Closed-form bounds for a benzenoid C₂₄H₁₄ hydrocarbon of six rings in the Hubbard model

The molecule is C₂₄H₁₄, with the SMILES c1ccc2c(c1)cc1c3cccc4cccc(c5cccc2c51)c43. Its 24 carbons, numbered in that order, have one π orbital each, and the 29 bonds are 1–2–3–4–5–6, 7–8–…–23, 1–6, 4–22, 5–7, 8–23, 9–24, 13–24, 17–24 and 18–23. The Hamiltonian is H = −t Σ hᵢⱼ + U Σ nᵢ↑nᵢ↓, where hᵢⱼ = Σσ (c†ᵢσ cⱼσ + h.c.) hops along a bond. Here t = 1 and U = 2, so energies are in units of t.

We bracket E₀, the lowest energy of this finite lattice model with 24 π electrons, from the bond graph and its spectrum. Working figures are rounded, while bounds come from interval arithmetic.

Bounds are rounded outwards (lower ones down, upper ones up), and working figures to the nearest. Gaps and percentages come from the printed bounds.

The graph is bipartite, with the 12 atoms 1, 3, 5, 8, 10, 12, 14, 16, 18, 20, 22 and 24 on one sublattice and 12 on the other, so by Lieb's theorem the ground state has spin 0. Its adjacency matrix A has no zero eigenvalues, and the eigenvalues are ±x, where y = x² solves y¹² − 29y¹¹ + 362y¹⁰ − … + 225 = 0. So x = 2.6163, 2.2982, 1.9935, 1.8081, 1.5916, 1.4026, 1.2167, 1 (three times), 0.7251 and 0.3514. Dropping the repulsion gives E₀ ≥ −2Σx ≥ −34.008.

Langer and Mattis's bound splits H − 12 by spin, into two copies of Tσ + 0.5Σsᵢ(nᵢσ − ½), where Tσ is one spin's hopping and sᵢ = 2nᵢ,−σ − 1 = ±1 is conserved. With s the diagonal matrix of those signs, each is at least −½tr√(A² + 0.25 − 0.5(As + sA)). Changing sign on one sublattice reverses only the last term, so by concavity it can be dropped:
E₀ ≥ 12 − tr√(A² + 0.25) ≈ 12 − 2(2.6636 + 2.3520 + 2.0552 + 1.8760 + 1.6683 + 1.4891 + 1.3154 + 3×1.1180 + 0.8808 + 0.6111) = −24.5310, and the certified bound is E₀ ≥ −24.532.

Counting closed walks avoids the eigenvalues. From tr A² = 58, Jensen's inequality gives E₀ ≥ 12 − 24√(29/12 + 0.25) ≥ −27.192. The graph has 29 bonds, 44 two-bond paths, 69 three-bond paths, 10 three-armed stars and six 6-cycles, so tr A⁴ = 2×29 + 4×44 = 234 and tr A⁶ = 2×29 + 12×44 + 6×69 + 12×10 + 12×6 = 1192. The Gauss rule with these moments of y = x² has nodes at the roots of 563y² − 3759y + 3595, 1.1568 and 5.5199, with weights 17.0699 and 6.9301. It can only overestimate √(y + 0.25), whose fourth derivative is negative, so E₀ ≥ −24.893, which recovers 86% of the 2.660 that Jensen lost.

From above, the free determinant has double occupancy 1/4 on each atom, so E₀ ≤ 12 − 2Σx ≤ −22.007.

The free determinant Φ can also be mixed with Σ(nᵢ↑ − ½)(nᵢ↓ − ½)Φ. Φ's bond orders pᵢⱼ = (sign A)ᵢⱼ run from 0.412 on 17–18 to 0.709 on 1–6. Before rounding, they have Σp⁴ = 3.933 over all pairs and Σp³ = 6.199 over bonds. By Wick's theorem the new state has norm² v = (24 + 2×3.933)/16 = 1.992, and lies (34.007 + 2×6.199)/(4v) = 5.824 above Φ. This two-state mixture has about −22.007 + 2.912 − √(2.912² + 4v), and gives E₀ ≤ −23.150.

With the two-state mixture, −24.532 ≤ E₀ ≤ −23.150, a gap of 6.0% of that state's binding energy from separate atoms. Redoing the closed-form constructions at other U gives:

U | E₀ ≥ | ≤ free determinant | ≤ two-state mixture | gap to the best of these
0.25 | −32.551 | −32.507 | −32.528 | 0.071%
0.5 | −31.182 | −31.007 | −31.091 | 0.29%
1 | −28.686 | −28.007 | −28.330 | 1.3%
3 | −21.255 | −16.007 | −18.233 | 17%
4 | −18.638 | −10.007 | −13.446 | 39%